Cutting a C₁₂H₁₂ non-Kekulé diradical with one square into fragments: lower bounds in the Hubbard model

The molecule is C₁₂H₁₂, with the SMILES [CH2]C(C=C)=CC([CH2])=CC1=CC=C1. Its 12 carbons, numbered in that order, have one π orbital each, and the 12 bonds are 1–2–3–4, 5–6–7, 8–9–10–11–12, 2–5, 6–8 and 9–12. The Hamiltonian is H = −t Σ hᵢⱼ + U Σ nᵢ↑nᵢ↓, where hᵢⱼ = Σσ (c†ᵢσ cⱼσ + h.c.) hops along a bond. Here t = 1 and U = 4, so energies are in units of t.

We bound E₀, the lowest energy of this finite lattice model with 12 π electrons, using interacting pieces of at most five atoms.

Bounds are rounded outwards (lower ones down, upper ones up, after a tiny safety margin that can shift even round values), unless marked “about”. Gaps and percentages come from the printed numbers.

From above, the best determinant found, with Sᶻ = 1, gives −5.440 and a Lanczos vector of spin 1 over 853,776 determinants gives E₀ ≤ −6.481, with a hopping energy of −10.8. For a lower bound, put xᵢ = nᵢ − 1 and qᵢ = xᵢ²/2. Since Σxᵢ = 0, the on-site terms equal 4Σqᵢ. If H is cut into pieces, E₀ is at least the sum of their lowest eigenvalues, each taken over all electron numbers N and spins S (Anderson's bound).

Start with the stars (an atom and its neighbours). A piece that lies inside a larger one is dropped. Each term is shared equally among those of the nine pieces that contain it. Like pieces share a row.

piece | how many | N, S | energy ≥
−h₁₂ − (1/2)(h₂₃ + h₂₅) + 4q₁ + (4/3)(q₂ + q₅) + 2q₃ | 1 | 4, 1 | −1.38078
−(1/2)h₂₃ − h₃₄ + (4/3)q₂ + 2q₃ + 4q₄ | 1 | 3, 1/2 | −1.14785
−(1/2)(h₂₅ + h₅₆) + (4/3)(q₂ + q₅ + q₆) | 2 | 3, 1/2 | −0.79311
−(1/2)(h₅₆ + h₆₈) − h₆₇ + (4/3)(q₅ + q₆ + q₈) + 4q₇ | 1 | 4, 1 | −1.40811
−(1/2)(h₆₈ + h₈₉) + (4/3)(q₆ + q₈) + q₉ | 3 | 3, 1/2 | −0.82469
−(1/2)(h₈₉ + h₉,₁₀ + h₉,₁₂) + (4/3)(q₈ + q₁₀ + q₁₂) + q₉ | 1 | 4, 1 | −1.08680

So E₀ ≥ −1.38078 − 1.14785 − 2×0.79311 − 1.40811 − 3×0.82469 − 1.08680 = −9.08383. The pieces' ground states disagree: ⟨h₅₆⟩ is 0.76 in {5, 6, 7, 8} but 1.22 in {2, 5, 6} (the symmetry-averaged trial state has 0.84), and ⟨q₂⟩ is 0.039 in {2, 3, 4} but 0.148 in {1, 2, 3, 5} (the trial state has 0.119). Moving a little of a term to the piece where it contributes the higher energy raises the sum.

The next table tunes the shares, then adds a free-electron piece that spans the whole graph (its minimum is −Σ|one-electron levels|), and then lets overlapping pieces trade terms Sᵢ·Sⱼ, xᵢxⱼ and longer hops that cancel in the sum. A linking piece is a bond that those rings miss, with its neighbours if that makes at most six.

pieces | how many | atoms in each | equal | tuned | free piece | trades | gap/hopping energy | seconds
bonds | 12 | 2 | −14.947 | −14.833 | −11.116 | −11.116 | 43% | 0.9
stars | 9 | 3–4 | −9.084 | −7.831 | −7.777 | −7.616 | 11% | 1.3
connected triples | 15 | 3 | −9.920 | −8.923 | −8.680 | −8.630 | 20% | 2.1
squares with linking pieces | 6 | 4–5 | −8.100 | −6.978 | −6.978 | −6.778 | 2.8% | 2.8
connected sets of four | 16 | 4 | −9.396 | −7.238 | −7.238 | −6.926 | 4.1% | 4.4
bonds with all their neighbours | 6 | 5 | −8.028 | −6.830 | −6.830 | −6.729 | 2.3% | 2.5

For the bonds with all their neighbours, the three steps remove 77%, 0% and 7% of the equal shares' gap. Without the free piece, the tuned bonds do worse than simply dropping U, which gives about −13.93.

Here is a whole certificate on the bonds with all their neighbours, with the shares from the column “tuned” rounded. A piece's slack is its mean in the trial state less its bound.

piece | copies | N, S | energy ≥ | slack
−0.4h₁₂ − 0.74h₂₃ − 0.28h₂₅ − h₃₄ + 1.63q₁ + 1.88q₂ + 3.8q₃ + 4q₄ − 0.11q₅ | 1 | 5, 1/2 | −1.523 | 0.024
−0.6h₁₂ − 0.26h₂₃ − 0.67h₂₅ − 0.22h₅₆ + 2.37q₁ + 2.16q₂ + 0.2q₃ + 2.71q₅ − 0.18q₆ | 1 | 4, 1 or 6, 1 | −1.029 | 0.096
−0.05h₂₅ − 0.14h₅₆ − 0.12h₆₇ − 0.07h₆₈ − 0.04q₂ + 0.58q₅ + 0.5(q₆ + q₇) + 0.07q₈ | 1 | 5, 1/2 | −0.216 | 0.023
−0.64h₅₆ − 0.88h₆₇ − 0.93h₆₈ − 0.42h₈₉ + 0.82q₅ + 3.68q₆ + 3.5q₇ + 4.27q₈ − 0.45q₉ | 1 | 5, 1/2 | −1.666 | 0.152
0.02q₈ + 0.01q₉ | 1 | 2, 0 or 2, 1 | −0.001 | 0.004
−0.58h₈₉ − (h₉,₁₀ + h₉,₁₂ + h₁₀,₁₁ + h₁₁,₁₂) − 0.36q₈ + 4.44q₉ + 4(q₁₀ + q₁₁ + q₁₂) | 1 | 5, 1/2 | −2.402 | 0.057

So E₀ ≥ −1.523 − 1.029 − 0.216 − 1.666 − 0.001 − 2.402 = −6.837. The slacks add up to 0.356, which is this certificate's gap, and 43% of that lies in the piece on {5, 6, 7, 8, 9}. The best entry in the table of all the cuts gives −6.729 ≤ E₀ ≤ −6.481.